Bounding H² instead of H: a compass model on an open chain of five sites

Each site has a spin ½ with Pauli matrices X, Y, Z, and a string is a product of these. Enclose the lowest eigenvalue E₀ of
  (a) H = −X₁X₂ − 2Y₂Y₃ − 2Z₃Z₄ − X₄X₅
  (b) H = −X₁X₂ − Y₂Y₃ − Z₃Z₄ − X₄X₅
  (c) H = −X₁X₂ − 3Y₂Y₃ − 3Z₃Z₄ − X₄X₅
  (d) H = 2X₁X₂ + 3Z₂Z₃ + 3X₃X₄ + 2Z₄Z₅

Bounds are rounded outwards (lower ones down, upper ones up). Percentages come from the rounded numbers as printed.

(a) A sum Σ aP of mutually anticommuting strings squares to Σ a², so it is at least −√(Σ a²). Splitting the terms into such groups,
  −X₁X₂ − 2Y₂Y₃ ≥ −√(1 + 4) = −√5
  −2Z₃Z₄ − X₄X₅ ≥ −√(4 + 1) = −√5
and E₀ ≥ −2√5 ≥ −4.4722.

In H², only commuting pairs leave cross terms:
  2(−X₁X₂)(−2Z₃Z₄) = 4X₁X₂Z₃Z₄
  2(−X₁X₂)(−X₄X₅) = 2X₁X₂X₄X₅
  2(−2Y₂Y₃)(−X₄X₅) = 4Y₂Y₃X₄X₅
So H² = 10 + 4X₁X₂Z₃Z₄ + 2X₁X₂X₄X₅ + 4Y₂Y₃X₄X₅.

Grouping again,
  4X₁X₂Z₃Z₄ + 2X₁X₂X₄X₅ + 4Y₂Y₃X₄X₅ ≤ √(16 + 4 + 16) = 6
Thus H² ≤ 16 and E₀ ≥ −4.

For an upper bound, take these blocks side by side (unnormalized, with Z = 1 on ↑):
  |↑⟩ + |↓⟩ on site 1, with ⟨X₁⟩ = 1
  5|↑↑↑⟩ + 2|↑↑↓⟩ + |↑↓↑⟩ + 4|↓↑↑⟩ + |↓↑↓⟩ − 2|↓↓↑⟩ − 3|↓↓↓⟩ on sites 2, 3 and 4, with ⟨X₂⟩ = ⟨X₄⟩ = ⟨Y₂Y₃⟩ = ⟨Z₃Z₄⟩ = 2/3
  |↑⟩ + |↓⟩ on site 5, with ⟨X₅⟩ = 1
A term's mean is the product of its parts' means in the blocks. This gives ⟨H⟩ = −2/3 − 2·(2/3) − 2·(2/3) − 2/3 = −4. The bounds meet, so E₀ = −4.

(b) Grouping the terms,
  −X₁X₂ − Y₂Y₃ ≥ −√(1 + 1) = −√2
  −Z₃Z₄ − X₄X₅ ≥ −√(1 + 1) = −√2
and E₀ ≥ −2√2 ≥ −2.8285.

The cross terms are
  2(−X₁X₂)(−Z₃Z₄) = 2X₁X₂Z₃Z₄
  2(−X₁X₂)(−X₄X₅) = 2X₁X₂X₄X₅
  2(−Y₂Y₃)(−X₄X₅) = 2Y₂Y₃X₄X₅
So H² = 4 + 2X₁X₂Z₃Z₄ + 2X₁X₂X₄X₅ + 2Y₂Y₃X₄X₅.

Grouping again,
  2X₁X₂Z₃Z₄ + 2X₁X₂X₄X₅ + 2Y₂Y₃X₄X₅ ≤ √(4 + 4 + 4) = 2√3
Thus H² ≤ 4 + 2√3 and E₀ ≥ −2.7321.

For an upper bound, take these blocks side by side:
  |↑⟩ + |↓⟩ on site 1, with ⟨X₁⟩ = 1
  6|↑↑↑⟩ + 3|↑↑↓⟩ + |↑↓↑⟩ + 5|↓↑↑⟩ + 2|↓↑↓⟩ − 2|↓↓↑⟩ − 3|↓↓↓⟩ on sites 2, 3 and 4, with ⟨X₂⟩ = ⟨X₄⟩ = 17/22, ⟨Y₂Y₃⟩ = ⟨Z₃Z₄⟩ = 13/22
  |↑⟩ + |↓⟩ on site 5, with ⟨X₅⟩ = 1
This gives ⟨H⟩ = −17/22 − 13/22 − 13/22 − 17/22 = −30/11 ≤ −2.7272.

Hence −2.7321 ≤ E₀ ≤ −2.7272, a gap of 0.18% of the trial energy's depth below the spectrum's mean (at 0). Numerically (uncertified) E₀ ≈ −2.73205, so the upper bound has 99% of the slack.

(c) Grouping the terms,
  −3Y₂Y₃ − 3Z₃Z₄ ≥ −√(9 + 9) = −3√2
  −X₁X₂ − X₄X₅ ≥ −2 (term by term)
and E₀ ≥ −2 − 3√2 ≥ −6.2427.

The cross terms are
  2(−X₁X₂)(−3Z₃Z₄) = 6X₁X₂Z₃Z₄
  2(−X₁X₂)(−X₄X₅) = 2X₁X₂X₄X₅
  2(−3Y₂Y₃)(−X₄X₅) = 6Y₂Y₃X₄X₅
So H² = 20 + 6X₁X₂Z₃Z₄ + 2X₁X₂X₄X₅ + 6Y₂Y₃X₄X₅.

Grouping again,
  6X₁X₂Z₃Z₄ + 2X₁X₂X₄X₅ + 6Y₂Y₃X₄X₅ ≤ √(36 + 4 + 36) = 2√19
Thus H² ≤ 20 + 2√19 and E₀ ≥ −5.3589.

For an upper bound, take these blocks side by side:
  |↑⟩ − |↓⟩ on site 1, with ⟨X₁⟩ = −1
  5|↑↑↑⟩ − 2|↑↑↓⟩ − |↑↓↑⟩ − 4|↓↑↑⟩ + |↓↑↓⟩ − 2|↓↓↑⟩ + 3|↓↓↓⟩ on sites 2, 3 and 4, with ⟨X₂⟩ = ⟨X₄⟩ = −2/3, ⟨Y₂Y₃⟩ = ⟨Z₃Z₄⟩ = 2/3
  |↑⟩ − |↓⟩ on site 5, with ⟨X₅⟩ = −1
This gives ⟨H⟩ = −(−1)·(−2/3) − 3·(2/3) − 3·(2/3) − (−2/3)·(−1) = −16/3 ≤ −5.3333.

Hence −5.3589 ≤ E₀ ≤ −5.3333, a gap of 0.48% of the trial energy's depth below the spectrum's mean (at 0). Numerically E₀ ≈ −5.358899, so the upper bound has over 99% of the slack.

(d) Grouping the terms,
  2X₁X₂ + 3Z₂Z₃ ≥ −√(4 + 9) = −√13
  3X₃X₄ + 2Z₄Z₅ ≥ −√(9 + 4) = −√13
and E₀ ≥ −2√13 ≥ −7.2112.

The cross terms are
  2(2X₁X₂)(3X₃X₄) = 12X₁X₂X₃X₄
  2(2X₁X₂)(2Z₄Z₅) = 8X₁X₂Z₄Z₅
  2(3Z₂Z₃)(2Z₄Z₅) = 12Z₂Z₃Z₄Z₅
So H² = 26 + 12X₁X₂X₃X₄ + 8X₁X₂Z₄Z₅ + 12Z₂Z₃Z₄Z₅.

Grouping again,
  12X₁X₂X₃X₄ + 8X₁X₂Z₄Z₅ + 12Z₂Z₃Z₄Z₅ ≤ √(144 + 64 + 144) = 4√22
Thus H² ≤ 26 + 4√22 and E₀ ≥ −6.6905.

For an upper bound, take these blocks side by side:
  |↑⟩ − |↓⟩ on site 1, with ⟨X₁⟩ = −1
  |↑↑↑⟩ − |↑↓↓⟩ + 3|↓↑↑⟩ − |↓↓↓⟩ on sites 2, 3 and 4, with ⟨X₂⟩ = ⟨Z₄⟩ = 2/3, ⟨Z₂Z₃⟩ = ⟨X₃X₄⟩ = −2/3
  |↓⟩ on site 5, with ⟨Z₅⟩ = −1
This gives ⟨H⟩ = 2·(−1)·(2/3) + 3·(−2/3) + 3·(−2/3) + 2·(2/3)·(−1) = −20/3 ≤ −6.6666.

Hence −6.6905 ≤ E₀ ≤ −6.6666, a gap of 0.36% of the trial energy's depth below the spectrum's mean (at 0). Numerically E₀ ≈ −6.6904, so the upper bound has over 99% of the slack.